Weighted clusters for the spin-1/2 XXZ model on the pyrochlore lattice, Δ = 1.5

Spins 1/2 sit on the infinite pyrochlore lattice (corner-sharing tetrahedra). Its 3D cell has four sites (A1 to A4), and A2(0,0,−1) is A2 shifted by (0,0,−1) cells. Each cell's twelve bonds are equivalent, with J = 1: A1–A2, A1–A2(0,0,−1), A1–A3, A1–A3(1,0,0), A1–A4, A1–A4(0,1,0), A2–A3, A2–A3(1,0,1), A2–A4, A2–A4(0,1,1), A3–A4, A3–A4(−1,1,0).
H = Σ J (SˣᵢSˣⱼ + SʸᵢSʸⱼ + Δ SᶻᵢSᶻⱼ) counts each bond once, with Δ = 1.5 and ħ = 1. Bound the ground-state energy per site, e.

Bounds are rounded outwards (lower ones down, upper ones up), and a tiny safety margin can shift even round values. Gaps and percentages come from the printed numbers.

Let t be the mean of ⟨SˣSˣ + SʸSʸ⟩ over the bonds and z that of ⟨SᶻSᶻ⟩ over the bonds. Then e = 3t + 4.5 z. One bond splits by its total Sᶻ, with levels −0.875, 0.125, 0.375. Term by term, e ≥ −3 × 0.875 = −2.6250.

Any state bounds e from above. These repeat a unit along the given cell vectors, perhaps with commuting or disjoint gates on top, so that interval arithmetic can evaluate them on the infinite lattice.
optimized unit | repeated by | e ≤
four unentangled spins | (1,0,0) (0,1,0) (0,0,1) | −0.375 + 10⁻⁶
four spins with 12 commuting gates exp(−iθSᶻSᶻ), one a bond, in local axes | (1,0,0) (0,1,0) (0,0,1) | −0.5320
one 16-site cluster | (1,1,1) (1,−1,1) (1,−1,−1) | −0.5410
one 16-site cluster joined by four 4-site gates | (1,1,1) (1,−1,1) (1,−1,−1) | −0.5635

For Anderson's cluster bound, spread one cell's total couplings, 12 for t and 18 for z, over the matching terms in a cluster, to make an operator W. Averaged over its symmetry copies, ⟨W⟩ = 4e in the ground state, so e ≥ λ/4 for its lowest eigenvalue λ. The weights can be tuned, and other terms added with weights that cancel over equivalent places, since neither changes that average. These are six of 42 clusters tried with tuned weights, each the best trade-off of bound and simplicity in its size range, except V, picked as a weaker contrast:
I, A1 with four of its six neighbours: A1, A2(0,0,−1), A3(1,0,0), A4(0,1,0), A2
II, A1 with its six neighbours: A1, A2, A3, A4, A2(0,0,−1), A3(1,0,0), A4(0,1,0)
III, A1 with its six neighbours and one further site: A1, A2(0,0,−1), A3(1,0,0), A4(0,1,0), A2, A3, A4, A1(0,0,−1)
IV, a bond with its eight neighbours: A1, A2, A3, A4, A1(0,0,1), A2(0,0,−1), A3(1,0,0), A4(0,1,0), A3(1,0,1), A4(0,1,1)
V, a hexagon with six of its twelve neighbours: A1, A2, A3(1,0,1), A1(1,0,1), A2(1,0,0), A3(1,0,0), A3, A1(1,0,0), A1(0,0,1), A2(0,0,−1), A2(1,0,1), A3(2,0,1)
VI, a hexagon with eight of its twelve neighbours: A1, A2, A3(1,0,1), A1(1,0,1), A2(1,0,0), A3(1,0,0), A4, A4(0,1,1), A3, A1(0,0,1), A4(0,1,0), A4(1,0,1), A2(0,0,−1), A2(1,0,1)

The table has certified lower bounds on e, with the number of free weights in brackets. The gap is from a row's best bound to the best trial state's energy, relative to that energy's magnitude, 0.5635.
cluster | sites | bonds | equal weights | tuned weights | added pair terms | added four-site terms | gap | seconds
I | 5 | 7 | −0.8788 | −0.8237 (8) | none free | −0.8236 (12) | 46% | 0.1
II | 7 | 12 | −0.7314 | −0.6593 (2) | none free | −0.6592 (3) | 17% | 0.4
III | 8 | 13 | −0.8409 | −0.6593 (16) | −0.6593 (26) | −0.6591 (211) | 17% | 2
IV | 10 | 18 | −0.7532 | −0.6590 (12) | −0.6589 (18) | not run | 17% | 1
V | 12 | 18 | −0.8751 | −0.8263 (2) | −0.8180 (4) | −0.8141 (15) | 44% | 4
VI | 14 | 26 | −0.7848 | −0.6519 (24) | −0.6496 (78) | not run | 15% | 50
On VI, tuned weights close 60% of the gap from −0.7848 and added pair terms 1.0%. The 10 sites of IV beat the 12 of V by 0.1552.

Number the sites of II from 1 to 7. Each row's terms share its weight evenly.
for | terms | equal weight | mean in a ground state of that W | tuned weight
t | 1–2, 1–3, 1–4, 1–5, 1–6, 1–7 | 6 | −0.104 | 9.195
t | 2–3, 2–4, 3–4, 5–6, 5–7, 6–7 | 6 | −0.167 | 2.805
z | 1–2, 1–3, 1–4, 1–5, 1–6, 1–7 | 9 | −0.061 | 13.021
z | 2–3, 2–4, 3–4, 5–6, 5–7, 6–7 | 9 | −0.083 | 4.979
Equal weights let t be −0.167 on 2–3 but −0.104 on the equivalent 1–2. Tuning gives these two terms the weights 0.47 and 1.5, and both means become −0.120 in a mixture of the tuned W's lowest states. For total Sᶻ = 1/2, 3/2, 5/2, 7/2, W's lowest levels are −2.6368, −2.6369, −2.6304, 4.5000. With these rounded weights, interval Cholesky factorization proves W ≥ −2.6369, so e ≥ −0.6593.

The best lower bound is the table's entry for VI with added pair terms, whose certificate isn't printed. So −0.6496 ≤ e ≤ −0.5635, which is 0.1885 to 0.2746 below the unentangled state's −0.375. Diagonalizing 16 sites with periods (1,1,1) (1,−1,1) (1,−1,−1) gives an uncertified −0.6454.
uncertified mean | optimum of cluster VI | best trial state | difference × coefficient in e
t | −0.1184 | −0.0952 | 0.0696
z | −0.0654 | −0.0618 | 0.0162
The last column adds up to 0.0858, which differs from cluster VI's gap of 0.0861 owing to rounding.

Retuning cluster IV, without added terms, at other values of Δ gives these bounds, beside its uncertified means:
Δ | e ≥ | t | z
0 | −0.3913 | −0.13 | −0.05
0.5 | −0.4722 | −0.13 | −0.06
2 | −0.7603 | −0.12 | −0.07
2.5 | −0.8652 | −0.11 | −0.07
3.5 | −1.0831 | −0.10 | −0.07
Used as a trial state at another Δ, the original ground state has energy e + (3z)(Δ − 1.5), which can't be below that row's bound. Since e ≤ −0.5635, Δ = 3.5 gives z ≥ (−1.0831 + 0.5635)/6 ≥ −0.087 and Δ = 0 gives z ≤ (−0.3913 + 0.5635)/(−4.5) ≤ −0.038.